The lowest band of a two-dimensional electron in a reversing magnetic field

H = −∂²/∂x² + (−i∂/∂y − A(x))² + V(x) acts in the continuum plane. The field B = A′ is −1 for x < 0, 1 for 0 < x < 1.5, 0 for 1.5 < x < 3.5 and 1 for x > 3.5, and A(0) = 0. V is −0.5 for 1.5 < x < 3.5, and otherwise 0. Enclose E, the bottom of the spectrum.

Bounds are rounded outwards (lower ones down, upper ones up), and the least values of G and the parabolas' minima are rounded down. Gaps come from the printed numbers.

Here A = −x, x, 1.5 and x − 2 in turn. For ψ = e^(iky)f(x), the potential for f is (A − k)² + V, with lowest level E(k). The commutator of the two velocities gives H ≥ B + V ≥ −1. Keeping some kinetic energy, H ≥ −0.99∂²/∂x² + 0.1B + V, a potential with steps −0.1, 0.1, −0.5 and 0.1 whose spectrum starts above −0.129.

From above, take f = 5x − x² on 0 < x < 5, and 0 elsewhere.
x | ∫f² | ∫f′² | ∫Af² | ∫A²f²
0 to 1.5 | 1359/80 | 39/2 | 2349/128 | 19197/896
1.5 to 3.5 | 8423/120 | 8/3 | 8423/80 | 25269/160
3.5 to 5 | 1359/80 | 39/2 | 20871/640 | 287631/4480
The best k is ⟨A⟩ ≈ 1.5000, with energy 0.4000 + 2.3382 − 2.2500 − 0.3369 (the last from V), so E ≤ 0.152.

At k = 1.5, for any continuous F, expanding ∫(f′ + Ff)² ≥ 0 bounds E(k) by the least of G = F′ − F² + (A − 1.5)² + V.
x | F | G | least
below 0 | −0.02 + 0.4x | 2.6496 + 3.016x + 0.84x² | −0.058
0 to 0.25 | −0.02 − 1.48x | 0.7696 − 3.0592x − 1.1904x² | −0.070
0.25 to 0.5 | −0.21 − 0.72x | 1.4859 − 3.3024x + 0.4816x² | −0.045
0.5 to 0.75 | −0.45 − 0.24x | 1.8075 − 3.216x + 0.9424x² | −0.075
0.75 to 1 | −0.69 + 0.08x | 1.8539 − 2.8896x + 0.9936x² | −0.043
1 to 1.25 | −0.81 + 0.2x | 1.7939 − 2.676x + 0.96x² | −0.052
1.25 to 1.5 | −0.81 + 0.2x | 1.7939 − 2.676x + 0.96x² | −0.071
1.5 to 1.75 | −1.59 + 0.72x | −2.3081 + 2.2896x − 0.5184x² | −0.041
1.75 to 2 | −1.31 + 0.56x | −1.6561 + 1.4672x − 0.3136x² | −0.049
2 to 2.25 | −1.15 + 0.48x | −1.3425 + 1.104x − 0.2304x² | −0.057
2.25 to 2.5 | −1.06 + 0.44x | −1.1836 + 0.9328x − 0.1936x² | −0.065
2.5 to 2.75 | −1.16 + 0.48x | −1.3656 + 1.1136x − 0.2304x² | −0.046
2.75 to 3 | −1.27 + 0.52x | −1.5929 + 1.3208x − 0.2704x² | −0.065
3 to 3.25 | −1.63 + 0.64x | −2.5169 + 2.0864x − 0.4096x² | −0.063
3.25 to 3.5 | −2.41 + 0.88x | −5.4281 + 4.2416x − 0.7744x² | −0.069
3.5 to 3.75 | −1.15 + 0.52x | 11.4475 − 5.804x + 0.7296x² | −0.058
3.75 to 4 | −1.3 + 0.56x | 11.12 − 5.544x + 0.6864x² | −0.074
above 4 | −1.86 + 0.7x | 9.4904 − 4.396x + 0.51x² | 0.017
So E(1.5) ≥ −0.075, against an uncertified estimate of 0.029.

Outside −2.5 ≤ k ≤ 4, |A − k| ≥ 2.5 for 0 ≤ x ≤ 3.5. Any zero of A − k then has 2.5 magnetic lengths of uniform field on each side. Cut out with Neumann ends, that oscillator starts above 0.98|B|, and the potential is higher everywhere else, so E(k) ≥ 0.98. In between, E(k) − k² is a minimum of functions linear in k, so it's concave and lies above its chords. Fine step potentials bound E(k) at each node:
k | E(k) ≥ | parabola below E back to the last node (rounded) | its minimum
−2.5 | 9.462 | – | –
0.3 | 0.653 | k² − 0.9461k + 0.8468 | 0.653 at 0.3
1 | 0.190 | k² − 1.9614k + 1.1514 | 0.189 at 0.98
1.4 | 0.033 | k² − 2.7925k + 1.9825 | 0.032 at 1.40
1.49 | 0.028 | k² − 2.9456k + 2.1968 | 0.027 at 1.473
1.6 | 0.038 | k² − 2.9991k + 2.2765 | 0.027 at 1.50
2.4 | 0.603 | k² − 3.2938k + 2.7480 | 0.035 at 1.65
4 | 0.999 | k² − 6.1525k + 9.6090 | 0.145 at 3.08
The weakest stretch, 1.4 to 1.49, gives E ≥ 0.027.

Finite elements at k = 1.485 give E ≤ 0.028432. Adding nodes where the bound is weakest, with each E(k) bounded to five places:
nodes | weakest k | lower | gap/max abs(B) | seconds
2 | 1.40 | −5.8 | 5.8 | 0.9
4 | 1.55 | −0.12 | 0.15 | 1
7 | 1.49 | 0.0261 | 0.0023 | 2
10 | 1.48 | 0.028394 | 3.8e-5 | 3
With 10 nodes, the parabolas stay above the unrounded upper bound outside [1.47, 1.51], so any minimizing k lies there.

At k = 1.485, ⟨x⟩ ≈ 2.44, ⟨(A − k)²⟩ ≈ 0.0926 and E″ ≈ 1.5, and the regions hold 0.0089, 0.1394, 0.7270 and 0.1247 of the state (uncertified). The band dips at least 0.971 below the bulk Landau level 1.